Free energy of the spin-½ transverse-field Ising antiferromagnet on the edge-decorated cubic lattice at T = 4

The infinite edge-decorated cubic lattice has sites A, B, C and D in each cell (x,y,z). The bonds are A–C, A–C(0,0,−1), B–C, B–C(−1,0,0), C–D, C–D(0,−1,0) and their translates, where a bare letter means cell 0. Each site has Pauli matrices X, Y, Z, and H is the sum of XᵢXⱼ over bonds and −(1/2) Zᵢ over sites. Bound f = −T ln tr e^(−H/T) per site.

Bounds are rounded outwards (lower ones down, upper ones up). Gaps and their scale Δ come from the printed numbers, and Δ is rounded up.

Cover the lattice with copies of a tile of N sites. The product of their Gibbs states gives Nf ≤ −T ln tr e^(−H_tile/T) + ⟨cut bonds⟩ (Gibbs–Bogoliubov). For a lower bound, put bonds related by H's symmetries in one class, and divide each coupling in the tile by the share of its class that the tiles keep. H is then the mean of that tiling's symmetric images, and as f is concave in H, Nf is at least the scaled tile's free energy.

The tile 1 = A, 2 = B, 3 = C, 4 = D has these levels.
even number of ↓: −1 − √6, 1 − √6, −1 (×2), 1 (×2), −1 + √6, 1 + √6
odd number of ↓: the characteristic polynomial has the factor E⁴ − 12E² + 8, and the levels are −3.360, −√2 (×2), −0.842, 0.842, √2 (×2), 3.360
With them unrounded, the trace is e^(0.86) + e^(0.84) + e^(0.36) + 2e^(0.35) + 2e^(1/4) + … ≈ 18.095, and the cut bonds average zero, so f ≤ −2.8956. Scaling 1–3, 2–3, 3–4 by 2 makes the trace e^(1.55) + e^(1.55) + e^(0.58) + 2e^(0.56) + 2e^(1/2) + … ≈ 23.588, so f ≥ −3.1608.

These are the bounds from the most compact tiles found, with times that leave out that search.
N | bonds kept | f ≥ | f ≤ | time
4 | 3 of 6 | −3.1608 | −2.8956 | 0.01 s
8 | 7 of 12 | −3.1129 | −2.9109 | 0.03 s

Now order the sites by z, then y, then x, then letter. Give each a shield, a few earlier sites, and let h be its bonds to earlier sites plus its field. By strong subadditivity, f is at least the mean over sites of ⟨h⟩ − T[S(site and shield) − S(shield)]. Each term alone is at least −T ln λmax(R), where R is e^(−h/T) traced over the site.
A has the earlier neighbour C(0,0,−1), and R = 2.079. Its shield then grows by D(0,−1,0), C(−1,0,0), D(1,−1,0).
B has the earlier neighbour C(−1,0,0), and R = 2.079. Its shield then grows by A, D(0,−1,0), D(1,−1,0).
C has the earlier neighbours B, A, D(0,−1,0), and R has eigenvalues 2.079 (×6), 2.607 (×2). Its shield then grows by D(1,−1,0).
D has the earlier neighbour C, and R = 2.079. Its shield then grows by C(0,1,−1), D(−1,0,0), C(0,2,−1).
So −ln(2.079 × 2.079 × 2.607 × 2.079) gives f ≥ −3.16. The Markov entropy decomposition instead minimizes that mean over density matrices that agree wherever their images under H's symmetries overlap, with shields grown to k sites. Its gap to the best tiling's f ≤ −2.9109 is given relative to Δ = 0.220, the most that the best lower bound lets f lie below −T ln 2.
k | unknown averages | f ≥ | gap/Δ | time
1 | 25 | −3.0756 | 75% | 0.1 s
2 | 45 | −2.9998 | 40% | 0.1 s
3 | 139 | −2.9978 | 40% | 0.6 s
4 | 810 | −2.9916 | 37% | 4 s

These are some uncertified averages in the density matrices that attain those bounds, with a dash where none of them holds the sites.
average | k = 1 | k = 2 | k = 4
⟨XX⟩ on A, C | −0.355 | −0.273 | −0.256
⟨Z⟩ on A | 0.114 | 0.119 | 0.119
⟨Z⟩ on C | 0.105 | 0.106 | 0.108
⟨XX⟩ on A, D(0,−1,0) | 0.987 | 0.144 | 0.087
⟨XX⟩ on C(0,0,−1), D(0,−1,0) | – | −0.272 | −0.132
⟨XX⟩ on C, C(0,1,−1) | – | 0.987 | 0.490

With translations as the only lattice symmetry, k = 3 gives −3.0059. For comparison, the high-temperature series −T ln 2 − (7/8)T⁻¹ + (49/192)T⁻³ is no bound. It is set beside the bounds on f here.
T | k = 3 ≥ | tiles ≤ | series
16 | −11.146 | −11.125 | −11.145
8 | −5.656 | −5.615 | −5.654
4 | −2.998 | −2.910 | −2.987
2 | −1.857 | −1.650 | −1.792
1 | −1.570 | −1.153 | −1.313